A renormalized lower bound for the spin-1 XXZ chain with single-ion anisotropy and a Dzyaloshinskii–Moriya term

Each site n ∈ ℤ has a spin Sₙ of length 1 (ħ = 1), and

H = Σₙ [SˣₙSˣₙ₊₁ + SʸₙSʸₙ₊₁ + 2 SᶻₙSᶻₙ₊₁ + 0.25 (Sᶻₙ)² + SᶻₙSˣₙ₊₁ − SˣₙSᶻₙ₊₁].

Bound the ground-state energy per site, e, by consistent marginals that a matrix-product tensor compresses.

Bounds are rounded outwards (lower ones down, upper ones up). Gaps come from the printed numbers.

Take the matrix-product state with A(+) = [[−1, 15], [−1, 5]], A(0) = [[7, 3], [3, −7]] and A(−) = [[5, 1], [−15, −1]]. On the entries 11, 12, 22 of a symmetric M, its transfer map M → ΣAMAᵀ is [[75, 22, 235], [−53, −80, 53], [235, −22, 75]], with leading eigenvalue 310. Contracting with the fixed point [[0.500, 0], [0, 0.500]] (shown rounded) on both sides gives ⟨SˣₙSˣₙ₊₁ + SʸₙSʸₙ₊₁⟩ = −0.5697, ⟨SᶻₙSᶻₙ₊₁⟩ = −0.5794, ⟨(Sᶻₙ)²⟩ = 0.8129 and ⟨SᶻₙSˣₙ₊₁ − SˣₙSᶻₙ₊₁⟩ = −0.4370, so e ≤ −1.962. Bond dimension χ = 48 gives e ≤ −2.090. The best product state found has −1.750, which puts the correlation energy at about 0.340. Gaps to −2.090, in brackets below, are fractions of that.

Minimizing the energy over density matrices of a window whose left and right marginals agree gives e ≥ −2.924 on 2 sites (245%), −2.240 on 3 (44%), −2.200 on 4 (32%) and −2.148 on 5 (17%), the last in 7 s.

Beyond four sites, keep only ω = (1⊗W⊗1)ρ(1⊗W⊗1)ᵀ, of side 9χ², where W sends the inner spins to the product of their matrices: ++ → [[−14, 60], [−4, 10]], +0 → [[38, −108], [8, −38]], +− → [[−230, −16], [−80, −6]], 0+ → [[−10, 120], [4, 10]], 00 → [[58, 0], [0, 58]], 0− → [[−10, 4], [120, 10]], −+ → [[−6, 80], [16, −230]], −0 → [[38, 8], [−108, −38]], −− → [[10, 4], [−60, −14]], and so on. If R and L multiply in one more spin's matrix on the right and on the left, the next length's ω′ ⪰ 0 has tr_right ω′ = (1⊗R)ω(1⊗R)ᵀ and tr_left ω′ = (L⊗1)ω(L⊗1)ᵀ. The true state meets all these conditions whatever the tensor, so each entry below is a lower bound on e. A column ends when it stalls, closes the gap or grows costly.

sites | side of ρ | the tensor above | a χ = 3 tensor with energy −2.007
6 | 729 | −2.140 (15%), 0.2 s | −2.138 (14%), 1 s
8 | 6561 | −2.125 (10%), 0.2 s | −2.115 (7.4%), 3 s
12 | 3¹² | −2.122 (9.4%), 0.5 s | −2.109 (5.6%), 6 s
16 | 3¹⁶ | −2.122 (9.4%), 0.6 s | −2.108 (5.3%), 9 s
24 | 3²⁴ | not run | −2.108 (5.3%), 18 s

Compression leaves a gap of 0.018 at best in this table, 3.2 times smaller than the 0.058 of five full sites. A random χ = 2 tensor gives −2.149 (17%) on 12 sites. Altogether −2.108 ≤ e ≤ −2.090. The lower bound comes from the table's entry for 24 sites and χ = 3, and the upper from the state with χ = 48, by separate certificates that are not printed.

uncertified mean | optimum on 24 sites, χ = 3 | a trial state of large χ
SˣₙSˣₙ₊₁ + SʸₙSʸₙ₊₁ | −0.6663 | −0.6465
SᶻₙSᶻₙ₊₁ | −0.5468 | −0.5550
(Sᶻₙ)² | 0.7786 | 0.7843
SᶻₙSˣₙ₊₁ − SˣₙSᶻₙ₊₁ | −0.5422 | −0.5296